Gap of a frustration-free condensate with 6 modes

N bosons with annihilators a, b, c, d, e, f have the Hamiltonian H/N, where H = B₁†B₁ + B₂†B₂ + 3B₃†B₃ and
B₁ = ae − bd
B₂ = af − 2cd
B₃ = bf − 2ce
Bound the least nonzero level Δ as N → ∞.

All bounds are rounded outwards (lower ones down, upper ones up). The percentage width comes from the printed bounds.

H is a sum of positive terms hᵢⱼ, one for each pair of particles. On monomials in the creation operators it acts by differentiation, and is an integer matrix. It conserves n(b) + n(c) − n(d), n(b) + n(e) and n(c) + n(f). Two particles: H = [[1,−1], [−1,1]] on ae,bd; H = [[1,−2], [−2,4]] on af,cd; H = [[3,−6], [−6,12]] on bf,ce; and H = 0 on any other pair. So a pair term has norm 15.

Upper bounds. A condensate φ on which every B vanishes has zero energy. Move one boson to an eigenvector of the weighted sum of ∇B∇Bᵀ/|φ|². That state is an eigenstate of H/N up to an error of order 1/√N, so each nonzero eigenvalue x is at least Δ. A search for condensates with low x gave these examples. By amplitudes a:b:c:d:e:f,
1:0:0:0:0:0 has [[0,0,0,0,0,0], [0,0,0,0,0,0], [0,0,0,0,0,0], [0,0,0,0,0,0], [0,0,0,0,1,0], [0,0,0,0,0,1]], x⁴(x − 1)² = 0, so Δ ≤ 1.
0:1:0:0:0:0 has [[0,0,0,0,0,0], [0,0,0,0,0,0], [0,0,0,0,0,0], [0,0,0,1,0,0], [0,0,0,0,0,0], [0,0,0,0,0,3]], x⁴(x − 1)(x − 3) = 0, so Δ ≤ 1.
0:0:0:1:0:0 has [[0,0,0,0,0,0], [0,1,0,0,0,0], [0,0,4,0,0,0], [0,0,0,0,0,0], [0,0,0,0,0,0], [0,0,0,0,0,0]], x⁴(x − 1)(x − 4) = 0, so Δ ≤ 1.
0:0:0:0:1:0 has [[1,0,0,0,0,0], [0,0,0,0,0,0], [0,0,12,0,0,0], [0,0,0,0,0,0], [0,0,0,0,0,0], [0,0,0,0,0,0]], x⁴(x − 1)(x − 12) = 0, so Δ ≤ 1.
0:0:0:0:0:1 has [[1,0,0,0,0,0], [0,3,0,0,0,0], [0,0,0,0,0,0], [0,0,0,0,0,0], [0,0,0,0,0,0], [0,0,0,0,0,0]], x⁴(x − 1)(x − 3) = 0, so Δ ≤ 1.
0:0:0:0:1:1 has [[2,0,0,0,0,0], [0,3,−6,0,0,0], [0,−6,12,0,0,0], [0,0,0,0,0,0], [0,0,0,0,0,0], [0,0,0,0,0,0]]/2, x⁴(x − 1)(2x − 15) = 0, so Δ ≤ 1.

Lower bounds. H² sums products of pair terms that coincide (≥ 0), share one particle (T) or are disjoint (R ≥ 0). If T + tR ≥ κH for n particles and some fixed t, averaging over the n-subsets of N particles gives T + tR(n − 3)/(N − 3) ≥ κH(N − 2)/(n − 2). For large N the left side is at most H², so Δ ≥ κ/(n − 2). For n = 3, κ is the least generalized eigenvalue away from the zero mode. On the classes of connected states on which H acts, leaving out repeated spectra:
a²e,abd: H = [[2,−1], [−2,1]], T = [[2,−1], [−2,1]], κ = 1
abf,ace,bcd: H = [[4,−6,−2], [−6,13,−1], [−2,−1,5]], T = [[6,−10,−2], [−10,24,−4], [−2,−4,8]], (8κ − 11)(κ − 2) = 0, κ = 11/8
acf,c²d: H = [[1,−4], [−2,8]], T = [[4,−16], [−8,32]], κ = 4
aef,bdf,cde: H = [[2,−1,−2], [−1,4,−6], [−2,−6,16]], T = [[2,8,−20], [8,6,−28], [−20,−28,96]], 7κ² − 36κ − 52 = 0, κ = (18 − 4√43)/7
b²f,bce: H = [[6,−6], [−12,12]], T = [[18,−18], [−36,36]], κ = 3
bcf,c²e: H = [[3,−12], [−6,24]], T = [[36,−144], [−72,288]], κ = 12
That proves nothing.
For n = 4, t = 1, κ is the least generalized eigenvalue away from the zero mode. On the worst classes of connected states on which H acts, leaving out repeated spectra:
a³e,a²bd: H = [[3,−1], [−3,1]], T + R = [[6,−2], [−6,2]], κ = 2
a²bf,a²ce,abcd: H = [[5,−6,−2], [−6,14,−1], [−4,−2,5]], T + R = [[14,−20,−4], [−20,50,−5], [−8,−10,13]], 17κ² − 103κ + 150 = 0, κ = (103 − √409)/34
a²cf,ac²d: H = [[2,−4], [−4,8]], T + R = [[10,−20], [−20,40]], κ = 5
a²e²,abde,b²d²: H = [[4,−1,0], [−4,2,−4], [0,−1,4]], T + R = [[12,−4,4], [−16,8,−16], [4,−4,12]], (κ − 2)(κ − 4) = 0, κ = 2
a²ef,abdf,acde,bcd²: H = [[4,−1,−2,0], [−2,5,−6,−4], [−4,−6,17,−2], [0,−2,−1,10]], T + R = [[12,5,−26,8], [10,19,−34,−28], [−52,−34,133,−26], [8,−14,−13,66]], 37κ³ − 567κ² + 2243κ − 897 = 0, κ = 0.4495
a²f²,acdf,c²d²: H = [[4,−2,0], [−8,5,−8], [0,−2,16]], T + R = [[12,−8,16], [−32,32,−128], [16,−32,192]], κ² − 15κ + 32 = 0, κ = (15 − √97)/2
ab²f,abce,b²cd: H = [[7,−6,−2], [−12,13,−2], [−2,−1,6]], T + R = [[30,−28,−4], [−56,61,−10], [−4,−5,18]], 19κ² − 145κ + 262 = 0, κ = 2.938
abef,ace²,b²df,bcde: H = [[5,−12,−2,−2], [−6,26,0,−1], [−1,0,8,−6], [−2,−2,−12,17]], T + R = [[51,−188,2,−10], [−94,386,24,−29], [1,24,44,−58], [−10,−58,−116,165]], 103κ³ − 2615κ² + 16793κ − 12361 = 0, κ = 0.8431
abf²,acef,bcdf,c²de: H = [[8,−6,−2,0], [−12,14,−1,−4], [−4,−1,8,−12], [0,−2,−6,32]], T + R = [[44,−40,−16,48], [−80,90,28,−152], [−32,28,78,−296], [48,−76,−148,704]], 38κ³ − 1165κ² + 7516κ − 12596 = 0, κ = 2.723
adef,bd²f,cd²e: H = [[2,−2,−4], [−1,5,−6], [−2,−6,20]], T + R = [[7,14,−56], [7,14,−56], [−28,−56,224]], κ(8κ − 91) = 0, κ = 0
ae²f,bdef,cde²: H = [[3,−1,−2], [−2,4,−12], [−2,−6,28]], T + R = [[6,7,−40], [14,43,−200], [−40,−100,480]], 10κ² − 181κ + 160 = 0, κ = 0.9320
aef²,bdf²,cdef: H = [[3,−1,−2], [−1,7,−6], [−4,−12,16]], T + R = [[6,16,−22], [16,30,−46], [−44,−92,136]], 5κ² − 41κ − 19 = 0, κ = (41 − 3√229)/10
That proves nothing.

Lower bounds on Δ as n grows. Knabe's version uses only the n-particle gap ε and the pair term's norm, and the other columns are κ/(n − 2):
n | largest matrix | gap ε of H ≥ | Knabe (ε − 15)/(n − 2) | t = 0 | t = 1 | t = 100 | seconds
3 | 3 | 3 | none | fails (≈ −1.2) | fails (≈ −1.2) | fails (≈ −1.2) | 0.03
4 | 4 | 4 | none | fails (≈ −0.22) | fails (≈ −0.22) | fails (≈ −0.22) | 0.08
5 | 5 | 5 | none | 0.223 | 0.223 | 0.223 | 0.5
7 | 8 | 7 | none | 0.615 | 0.615 | 0.615 | 1
10 | 14 | 10 | none | 0.802 | 0.802 | 0.802 | 4

So 0.802 ≤ Δ ≤ 1, a width of 20% of the upper bound. A worst state (uncertified) at n = 10, t = 100 has mean composition 8:2:1:2:18:69%, against 0:0:0:0:0:100% for the nearest tied best condensate above.